Two-electron density-matrix bounds for disulfane (HSSH) with S1–S2 at 4.1 Å, (10e, 8o)

The model geometry is C2, with these bond lengths in Å: S1–S2 2.07; S1–H1, S2–H2 1.36. Angle: H1–S1–S2 98°. Dihedral: H1–S1–S2–H2 −91°. From there S1–S2 is set to 4.1 Å, the pieces moving rigidly. H is the Coulomb Hamiltonian of 10 electrons in the 8 natural orbitals of a ¹A CASSCF/cc-pVDZ solution, with 12 inner orbitals (6 a, 6 b) kept full. This finite model is defined by its integrals in double precision, and its lower bounds say nothing about the continuum.

Orbitals (C2 labels; main atomic weights):
1 (a), 2 (b): mainly s; S 3s 93%
3 (a): σ(S–H); S 3p 59%, H 1s 39%
4 (b): σ(S–H); S 3p 58%, H 1s 39%
5 (a): σ(S1–S2); S 3p 100%
6 (b): σ*(S1–S2); S 3p 100%
7 (a): σ*(S–H); H 1s 48%, S 3p 38%
8 (b): σ*(S–H); H 1s 49%, S 3p 38%

The determinant Φ with occupations |22222000⟩ lies at −796.0226 hartree. E is H's lowest singlet eigenvalue, in millihartree (mEh) from there, and −E will be called the correlation energy. How closely does each positivity condition bound E, and what does it forbid?

Energy bounds are rounded outwards (lower ones down, upper ones up). The gaps and percentages that follow come from the printed numbers, and are rounded down where marked ≥.

⟨H⟩ is linear in the one- and two-electron density matrices (the moments), so its minimum under conditions that every state obeys is a lower bound, here certified in interval arithmetic. The minimizing moments are called the optimum. With annihilators a, occupations n = a†a and their total N, ⟨B†B⟩ ≥ 0 for any linear combination B of monomials aa (D), a†a† (Q) or a†a (G). For aaa (T1) or a†aa (T2), the three-electron terms cancel in ⟨B†B + BB†⟩ ≥ 0. The moments are spin-invariant, and obey the sum rules ⟨X(N − 10)⟩ = ⟨XS_z⟩ = 0 for X = 1 or a†a. So the 10 electrons form 15 singlet and 30 triplet pairs, and the 6 holes 6 and 9. The 580 distinct moments fill blocks of these sizes.
operators | A | B
D, Q, spin 0 | 20 | 16
D, Q, spin 1 | 12 | 16
G, spin 0 | 32 | 32
G, spin 1 | 32 | 32
T1, spin 1/2 | 84 | 84
T1, spin 3/2 | 28 | 28
T2, spin 1/2 | 256 | 256
T2, spin 3/2 | 112 | 112

H couples Φ by V = 171 mEh to a function with occupations |22220200⟩ that lies Δ = 50 above it, so those two alone reach about Δ/2 − √(V² + Δ²/4) = −148. Full CI (600 ¹A functions) gives a state Ψ with the leading weights |22222000⟩ 0.558, |22220200⟩ 0.411, |22112011⟩ 0.0070, |22110211⟩ 0.0052, |21221110⟩ 0.0022, |12221101⟩ 0.0021 and occupations 1.997, 1.997, 1.975, 1.975, 1.150, 0.850, 0.029, 0.029. With such a weight, Φ may lie well above the Hartree–Fock determinant, which would make relative gaps look smaller. Ψ proves E ≤ −186.0252 and is numerically exact, so a lower bound's gap to that is its own slack. Among cheaper upper bounds, CISD (72 functions) gives −170.2, CISDT (236 functions) gives −170.3 and CISDTQ (461 functions) gives −185.830.

In the ladder, Pauli caps each spin orbital at one electron. An eigenvalue is the least value of a condition's mean square over B with coefficients of norm 1, and the last column has those below −10⁻⁵ of the next two conditions, at each optimum.
conditions | E ≥ | gap | gap over −E | seconds | eigenvalues
D | −9468 | 9281.9748 | 4990% | 0.2 | Q −4.0, G −20
D+Pauli | −6277 | 6090.9748 | 3274% | 0.3 | Q −1.0, G −7.9
DQ | −844 | 657.9748 | 354% | 0.4 | G −2.0, T1 −0.50
DG | −217.4 | 31.3748 | 17% | 0.6 | Q −0.13, T1 −0.13
DQG | −190.36 | 4.3348 | 2.3% | 0.7 | T1 −0.0079, T2 −0.011
DQG+T1 | −187.711 | 1.6858 | 0.91% | 1.4 | T2 −0.0034
DQG+T2 | −186.0342 | 0.0090 | 0.0048% | 8.2 | –
DQG+T1+T2 | −186.0342 | 0.0090 | 0.0048% | 9.9 | –

D alone lets orbital 2 [mainly s] hold 4.02 electrons, and Pauli closes 34% of the D gap.

The D+Pauli optimum violates Q, for example on orbitals 2 [mainly s] and 4 [σ(S–H)]. For B = a†₂↑a†₄↑, B†B = (1−n₂↑)(1−n₄↑) = 1 − n₂↑ − n₄↑ + n₂↑n₄↑ has the rounded mean 0.000 in Ψ, but −0.972 in that optimum. In all, Q closes 89% of the D+Pauli gap. Imposing this inequality alone gains next to nothing. All of Q on these 2 orbitals gives E ≥ −6270, or 0.1% of the gain from Q.

The DQ optimum violates G, for example on orbitals 7, 8 [σ*(S–H)]. Take B₁ = a†₇↑a₈↑ and B₂ = a†₈↓a₇↓.
rounded mean of | Ψ | DQ
B₁†B₁ = (1−n₇↑)n₈↑ = n₈↑ − n₇↑n₈↑ | 0.014 | −0.349
B₂†B₂ = n₇↓(1−n₈↓) = n₇↓ − n₇↓n₈↓ | 0.014 | −0.349
B₁†B₂ = a†₈↑a₇↑a†₈↓a₇↓ = a†₈↑a†₈↓a₇↓a₇↑ | 0.006 | −0.848
The last column's −0.349 for B₁ is already impossible, and the cross term makes it worse. For B = B₁ + B₂, ⟨B†B⟩ = −0.349 − 0.349 − 2×0.848 = −2.394, against 0.040 in Ψ. In all, G closes 99.3% of the DQ gap. Imposing this 2×2 block alone gains next to nothing. All of G on these 2 orbitals gains next to nothing.

The DG optimum violates Q, for example on orbitals 4 [σ(S–H)], 5 [σ(S1–S2)] and 6 [σ*(S1–S2)]. Take B₁ = a†₆↑a†₆↓, B₂ = a†₅↑a†₅↓ and B₃ = a†₄↑a†₄↓.
rounded mean of | Ψ | DG
B₁†B₁ = (1−n₆↑)(1−n₆↓) = 1 − n₆↑ − n₆↓ + n₆↑n₆↓ | 0.572 | 0.545
B₂†B₂ = (1−n₅↑)(1−n₅↓) = 1 − n₅↑ − n₅↓ + n₅↑n₅↓ | 0.422 | 0.396
B₃†B₃ = (1−n₄↑)(1−n₄↓) = 1 − n₄↑ − n₄↓ + n₄↑n₄↓ | 0.006 | 0.010
B₁†B₂ = a₆↓a₆↑a†₅↑a†₅↓ = a†₅↑a†₅↓a₆↓a₆↑ | −0.491 | −0.457
B₁†B₃ = a₆↓a₆↑a†₄↑a†₄↓ = a†₄↑a†₄↓a₆↓a₆↑ | −0.001 | −0.056
B₂†B₃ = a₅↓a₅↑a†₄↑a†₄↓ = a†₄↑a†₄↓a₅↓a₅↑ | 0.001 | −0.051
For B = B₁ + B₂ + B₃, the last column gives ⟨B†B⟩ = 0.545 + 0.396 + 0.010 − 2×0.457 − 2×0.056 − 2×0.051 = −0.177, against 0.018 in Ψ. In all, Q closes 86% of the DG gap. Imposing this 3×3 block alone gains next to nothing. All of Q on these 3 orbitals gains next to nothing.

The DQG optimum violates T1, for example on orbitals 3, 4 [σ(S–H)], 5 [σ(S1–S2)], 6 [σ*(S1–S2)] and 7, 8 [σ*(S–H)]. Take B₁ = a₈↑a₆↑a₄↑, B₂ = a₇↑a₅↑a₄↑ and B₃ = a₇↑a₆↑a₃↑ (braces are anticommutators).
rounded mean of | Ψ | DQG
{B₁†, B₁} = n₄↑n₆↑n₈↑ + (1−n₄↑)(1−n₆↑)(1−n₈↑) = 1 − n₄↑ − n₆↑ − n₈↑ + n₄↑n₆↑ + n₄↑n₈↑ + n₆↑n₈↑ | 0.0066 | 0.0058
{B₂†, B₂} = n₄↑n₅↑n₇↑ + (1−n₄↑)(1−n₅↑)(1−n₇↑) | 0.0066 | 0.0048
{B₃†, B₃} = n₃↑n₆↑n₇↑ + (1−n₃↑)(1−n₆↑)(1−n₇↑) | 0.0066 | 0.0044
{B₁†, B₂} = [n₄↑ + (1−n₄↑)]a†₆↑a†₈↑a₇↑a₅↑ = a†₆↑a†₈↑a₇↑a₅↑ | 0.0000 | 0.0008
{B₁†, B₃} = [n₆↑ + (1−n₆↑)]a†₄↑a†₈↑a₇↑a₃↑ = a†₄↑a†₈↑a₇↑a₃↑ | 0.0062 | 0.0051
{B₂†, B₃} = [n₇↑ + (1−n₇↑)]a†₄↑a†₅↑a₆↑a₃↑ = a†₄↑a†₅↑a₆↑a₃↑ | 0.0000 | −0.0030
For B = B₁ − B₂ − B₃, the last column gives ⟨B†B + BB†⟩ = 0.0058 + 0.0048 + 0.0044 − 2×0.0008 − 2×0.0051 − 2×0.0030 = −0.0028, against 0.0074 in Ψ. In all, T1 closes 61% of the DQG gap. Imposing this 3×3 block alone gains next to nothing. All of T1 on these 6 orbitals gives E ≥ −190.06, or 11% of the gain from T1.

The DQG optimum violates T2, for example on orbitals 3, 4 [σ(S–H)], 5 [σ(S1–S2)] and 6 [σ*(S1–S2)]. Take B₁ = a†₄↓a₅↑a₃↑, B₂ = a†₅↓a₆↑a₅↑ and B₃ = a†₃↓a₅↑a₄↑.
rounded mean of | Ψ | DQG
{B₁†, B₁} = n₃↑(1−n₄↓)n₅↑ + (1−n₃↑)n₄↓(1−n₅↑) = n₄↓ − n₃↑n₄↓ + n₃↑n₅↑ − n₄↓n₅↑ | 0.0061 | 0.0063
{B₂†, B₂} = n₅↑(1−n₅↓)n₆↑ + (1−n₅↑)n₅↓(1−n₆↑) | 0.0037 | 0.0055
{B₃†, B₃} = (1−n₃↓)n₄↑n₅↑ + n₃↓(1−n₄↑)(1−n₅↑) | 0.0061 | 0.0039
{B₁†, B₂} = −[n₅↑ + (1−n₅↑)]a†₃↑a†₅↓a₆↑a₄↓ = −a†₃↑a†₅↓a₆↑a₄↓ | 0.0000 | 0.0043
{B₁†, B₃} = −[n₅↑ + (1−n₅↑)]a†₃↑a†₃↓a₄↓a₄↑ = −a†₃↑a†₃↓a₄↓a₄↑ | −0.0061 | −0.0056
{B₂†, B₃} = −[n₅↑ + (1−n₅↑)]a†₃↓a†₆↑a₅↓a₄↑ = −a†₃↓a†₆↑a₅↓a₄↑ | 0.0000 | 0.0043
For B = B₁ − B₂ + B₃, the last column gives ⟨B†B + BB†⟩ = 0.0063 + 0.0055 + 0.0039 − 2×0.0043 − 2×0.0056 − 2×0.0043 = −0.0127, against 0.0037 in Ψ. In all, T2 closes 99.8% of the DQG gap. Imposing this 3×3 block alone gives E ≥ −190.15, or 4.9% of the gain from T2. All of T2 on these 4 orbitals gives E ≥ −190.01, or 8.1% of that gain.

The DQG+T1 optimum violates T2, for example on orbitals 6 [σ*(S1–S2)] and 7, 8 [σ*(S–H)]. Take B₁ = a†₇↓a₈↑a₆↑ and B₂ = a†₈↓a₇↑a₆↑.
rounded mean of | Ψ | DQG+T1
{B₁†, B₁} = n₆↑(1−n₇↓)n₈↑ + (1−n₆↑)n₇↓(1−n₈↑) = n₇↓ − n₆↑n₇↓ + n₆↑n₈↑ − n₇↓n₈↑ | 0.0067 | 0.0035
{B₂†, B₂} = n₆↑n₇↑(1−n₈↓) + (1−n₆↑)(1−n₇↑)n₈↓ | 0.0067 | 0.0032
{B₁†, B₂} = −[n₆↑ + (1−n₆↑)]a†₈↑a†₈↓a₇↓a₇↑ = −a†₈↑a†₈↓a₇↓a₇↑ | −0.0063 | −0.0047
In the last column the cross term's size exceeds the Cauchy–Schwarz limit √(0.0035×0.0032) = 0.0033. For B = B₁ + B₂, ⟨B†B + BB†⟩ = 0.0035 + 0.0032 − 2×0.0047 = −0.0027, against 0.0008 in Ψ. In all, T2 closes 99.5% of the DQG+T1 gap. Imposing this 2×2 block alone gives E ≥ −187.400, or 19% of the gain from T2. All of T2 on these 3 orbitals gives E ≥ −187.380, or 20% of that gain.

The optima's moments, here and above, are uncertified. In this selection, n with no arrow counts both spins, and S is an orbital's spin.
rounded mean of | Ψ | DQG+T1+T2 | DQG+T1 | DQG | DQ
n₁, n₂ | 1.997 | 1.997 | 1.996 | 1.994 | 1.990
n₃ | 1.975 | 1.975 | 1.975 | 1.972 | 1.008
n₄ | 1.975 | 1.975 | 1.975 | 1.971 | 1.007
n₅ | 1.150 | 1.151 | 1.163 | 1.165 | 1.001
n₆ | 0.850 | 0.849 | 0.838 | 0.846 | 1.002
n₇, n₈ | 0.029 | 0.029 | 0.029 | 0.029 | 1.001
a†₆↑a†₆↓a₅↓a₅↑ | −0.491 | −0.491 | −0.489 | −0.485 | −0.207
a†₇↑a†₇↓a₄↓a₄↑ | −0.055 | −0.055 | −0.056 | −0.057 | −0.484
a†₈↑a†₈↓a₃↓a₃↑ | −0.055 | −0.055 | −0.055 | −0.056 | −0.505
S₇·S₈ | −0.010 | −0.010 | −0.006 | −0.008 | 0.637
S₃·S₄ | −0.009 | −0.009 | −0.007 | −0.007 | 0.225

So −186.0342 ≤ E ≤ −186.0252. CISD provably holds at least 170.2/190.36 ≥ 89.4% of the correlation energy by DQG, and 170.2/186.0342 ≥ 91.4% by DQG+T1+T2.